The best shape of cluster for the Hubbard model on the trellis lattice at n = 2/3

Spin-½ electrons move on an infinite two-dimensional lattice with sites A and B in each cell. Each cell's bonds, with the far end's cell offset in brackets, are of three types:
  α (legs): A–A(1,0), B–B(1,0)
  β (rungs): A–B
  γ (between ladders): B–A(0,1), B–A(1,1)
Each site has five bonds.

  H = −Σ_bonds t T_ij + Σ_sites U d_i,

with T_ij = Σ_σ (c†_iσ c_jσ + h.c.), n_i = n_i↑ + n_i↓ and d_i = n_i↑ n_i↓. Here t = 1 and U = 6. There are n = 2/3 electrons per site, or 4/3 per cell, and e is the ground-state energy per site.

Which of these clusters of seven sites gives the highest lower bound on e? Sites are named by position, so B10 is site B of cell (1,0).
  (a) A00 B00 A01 B01 B02 A12 B12
  (b) A00 B00 A01 B01 A02 B02 B11
  (c) A00 B00 A11 A21 B21 B31 B41
  (d) A00 B00 A01 B01 A02 B11 A22
  (e) A00 B00 B10 B11 A21 B21 A32
  (f) A00 B00 A01 B10 A11 B11 A21
  (g) A00 B00 A10 B10 A11 B20 A21
  (h) B00 A01 A10 B10 A11 B20 A21
  (i) A00 B00 A01 A10 B10 A11 A21

Bounds are rounded outwards (lower ones down, upper ones up), and a tiny safety margin can shift even round values. Gaps come from the printed numbers.

Averaging a ground state over the lattice's symmetries keeps its energy and gives equivalent terms equal means. All sites are equivalent. So if a cluster operator h has the same total coefficient, for each type of term, as one cell of H − μ Σ n_i, then 2e − (4/3)μ = ⟨h⟩, which is at least the lowest level λ of h over all sectors of particle number and Sᶻ. Each bound has its own best μ, and a cluster's means refer to a mixture of the lowest states of h with the right density. A cell has two α bonds, one β bond and two γ bonds, so with the sites numbered as listed, equal weights are:
cluster | bonds | shape | weight of a bond (α, β, γ) | of a site
(a) | α 57, β 12 34 67, γ 23 46 | path | 2, 1/3, 1 | 2/7
(b) | α 47, β 12 34 56, γ 23 45 | tree | 2, 1/3, 1 | 2/7
(c) | α 34 56 67, β 12 45, γ 23 | path | 2/3, 1/2, 2 | 2/7
(d) | α 46, β 12 34, γ 23 45 67 | tree | 2, 1/2, 2/3 | 2/7
(e) | α 23 46, β 12 56, γ 35 67 | tree | 1, 1/2, 1 | 2/7
(f) | α 24 35 57, β 12 56, γ 23 25 45 47 | three triangles, two dangling sites | 2/3, 1/2, 1/2 | 2/7
(g) | α 13 24 46 57, β 12 34, γ 25 45 47 67 | three triangles, 4-ring | 1/2, 1/2, 1/2 | 2/7
(h) | α 14 25 46 57, β 34, γ 12 15 45 47 67 | four triangles, one dangling site | 1/2, 1, 2/5 | 2/7
(i) | α 14 25 36 67, β 12 45, γ 23 26 56 57 | three triangles, 4-ring | 1/2, 1/2, 1/2 | 2/7

Upper bounds come from trial states. Uncorrelated sites, filled at random so as to minimize just the on-site terms, have energy 0. A Hartree–Fock state in a tripled cell (local spins up to 0.23, hardly any net spin, densities that differ by up to 0.16 on equivalent sites) gives e ≤ −1.1705. Separate strips holding 9/10 of the bonds, in matrix-product states of bond dimension 120, give e ≤ −1.2814. A gap is the distance from a lower bound to −1.2814, relative to the energy 1.2814 gained over the uncorrelated sites.

Each bound is at its best μ. N lists the particle numbers in one optimal mixture, with uncertified probabilities.
cluster | equal weights | optimized weights | gap | N | seconds
(a) | −2.8996 | −2.5499 | 99% | 4 (0.345), 5 (0.644), 6 (0.011) | 2
(b) | −2.7849 | −2.3312 | 82% | 4 (0.369), 5 (0.596), 6 (0.035) | 3
(c) | −2.6968 | −2.4004 | 87% | 4 (0.33), 5 (0.67) | 2
(d) | −2.5971 | −2.1874 | 71% | 4 (0.345), 5 (0.644), 6 (0.011) | 2
(e) | −2.5105 | −2.3307 | 82% | 4 (0.37), 5 (0.60), 6 (0.03) | 2
(f) | −1.8180 | −1.6864 | 32% | 4 (0.33), 5 (0.67) | 2
(g) | −1.8416 | −1.6820 | 31% | 4 (0.33), 5 (0.67) | 2
(h) | −1.9114 | −1.6833 | 31% | 4 (0.33), 5 (0.67) | 3
(i) | −1.8082 | −1.7279 | 35% | 4 (0.33), 5 (0.67) | 1

Cluster (g) is best after optimization, while with equal weights (i) is best. Reweighting helps (b) most, by 0.4537.

The weights of (a), at μ = −1.63, round to
  h = −2 T_57 − 0.08 T_12 − 0.3 T_34 − 0.62 T_67 − 0.46 T_23 − 1.54 T_46 − 0.02 d_1 + 0.61 d_2 + 0.92 d_3 + 2.29 d_4 + 2.26 d_5 + 2.65 d_6 + 3.29 d_7 + 0.01 n_1 + 0.15 n_2 + 0.16 n_3 + 0.55 n_4 + 0.88 n_5 + 0.58 n_6 + 0.93 n_7.
With 0, 1, 2, … electrons the lowest levels are about 0.00, −1.39, −2.41, −2.76, −2.925, −2.927, −2.931, −2.80, −2.48, −1.41, 0.01, 3.52, 7.67, 12.64, 18.52. The proved minimum gives e ≥ [−2.9314 − 1.63 × 4/3]/2 ≥ −2.5524. A separate certificate, not shown, has less rounded coefficients, and its own minimum over all particle numbers gives −2.5499.

The weights of (h), at μ = 0.38, round to
  h = −0.88 T_14 − 0.09 T_25 − 0.81 T_46 − 0.22 T_57 − T_34 − 0.06 T_12 − 0.11 T_15 − 0.88 T_45 − 0.83 T_47 − 0.12 T_67 + 0.77 d_1 + 0.19 d_2 + 0.71 d_3 + 7.19 d_4 + 1.39 d_5 + 0.67 d_6 + 1.08 d_7 − 0.05 n_1 + 0.03 n_2 + 0.03 n_3 − 0.39 n_4 − 0.19 n_5 − 0.05 n_6 − 0.14 n_7.
The levels are about 0.00, −2.30, −3.75, −3.833, −3.875, −3.873, −3.77, −3.55, −3.21, −2.66, −2.01, −1.11, 0.15, 3.10, 10.48. The proved minimum gives e ≥ [−3.8751 + 0.38 × 4/3]/2 ≥ −1.6843. A separate certificate with less rounded coefficients gives −1.6833.

For (g), at μ = 0.4, h is the sum over rows of the coefficient times the average of the operators.
operators | equal share | mean at equal shares (uncertified) | optimized coefficient, rounded
T_ij on α bonds, total −2:
  T_13 | 1/4 | 1.13 | −0.07
  T_24 | 1/4 | 0.66 | −0.88
  T_46 | 1/4 | 0.81 | −0.83
  T_57 | 1/4 | 0.75 | −0.22
T_ij on β bonds, total −1:
  T_12 | 1/2 | 0.96 | −0.1
  T_34 | 1/2 | 0.51 | −0.9
T_ij on γ bonds, total −2:
  T_25 | 1/4 | 0.82 | −0.19
  T_45 | 1/4 | 0.87 | −0.86
  T_47 | 1/4 | 0.97 | −0.84
  T_67 | 1/4 | 1.10 | −0.11
d_i, total 12:
  d_1 | 1/7 | 0.06 | 0.23
  d_2 | 1/7 | 0.05 | 1.1
  d_3 | 1/7 | 0.04 | 0.57
  d_4 | 1/7 | 0.06 | 6.96
  d_5 | 1/7 | 0.04 | 1.28
  d_6 | 1/7 | 0.04 | 0.61
  d_7 | 1/7 | 0.06 | 1.25
n_i, total −0.8:
  n_1 | 1/7 | 0.75 | 0.03
  n_2 | 1/7 | 0.66 | −0.09
  n_3 | 1/7 | 0.72 | 0.04
  n_4 | 1/7 | 0.63 | −0.41
  n_5 | 1/7 | 0.59 | −0.17
  n_6 | 1/7 | 0.65 | −0.01
  n_7 | 1/7 | 0.66 | −0.19
The levels are about 0.00, −2.29, −3.75, −3.856, −3.897, −3.898, −3.80, −3.53, −3.18, −2.64, −1.92, −0.91, 0.40, 3.27, 10.40. The proved minimum gives e ≥ [−3.8976 + 0.4 × 4/3]/2 ≥ −1.6822. A separate certificate with less rounded coefficients gives −1.6820. Equal weights let ⟨T_13⟩ exceed ⟨T_24⟩ by 0.47, and the optimum brings both to about 0.76.

The gap 0.4006 of (g) splits among the terms of H by the difference of their uncertified means:
term | coefficient per site | mean in the bound | in the best trial state | part of the gap
T_ij on α bonds | −1 | 0.7599 | 0.4987 | 0.261
T_ij on β bonds | −0.5 | 0.7660 | 0.2230 | 0.272
T_ij on γ bonds | −1 | 0.8046 | 0.9088 | −0.104
d_i | 6 | 0.0443 | 0.0396 | −0.028

Two shapes can share H, each adding its own λ. Pairing (g) with (h) gives −1.6811, and pairing it with (a), (b), (c), (d), (e), (f) or (i) gains nothing at this precision.

Result: −1.6811 ≤ e ≤ −1.2814, a gap of 31%. The lower bound comes from pairing (g) with (h), by a separate certificate that is not shown. The best mean-field energy found, −1.1705, is too high by 0.1109 to 0.5106.

With U set to zero, the optimized bounds become (a) −3.0431, (b) −2.8247, (c) −2.9033, (d) −2.6676, (e) −2.8238, (f) −2.1022, (g) −2.1022, (h) −2.1022 and (i) −2.1706, so now (f), (g) and (h) tie for best.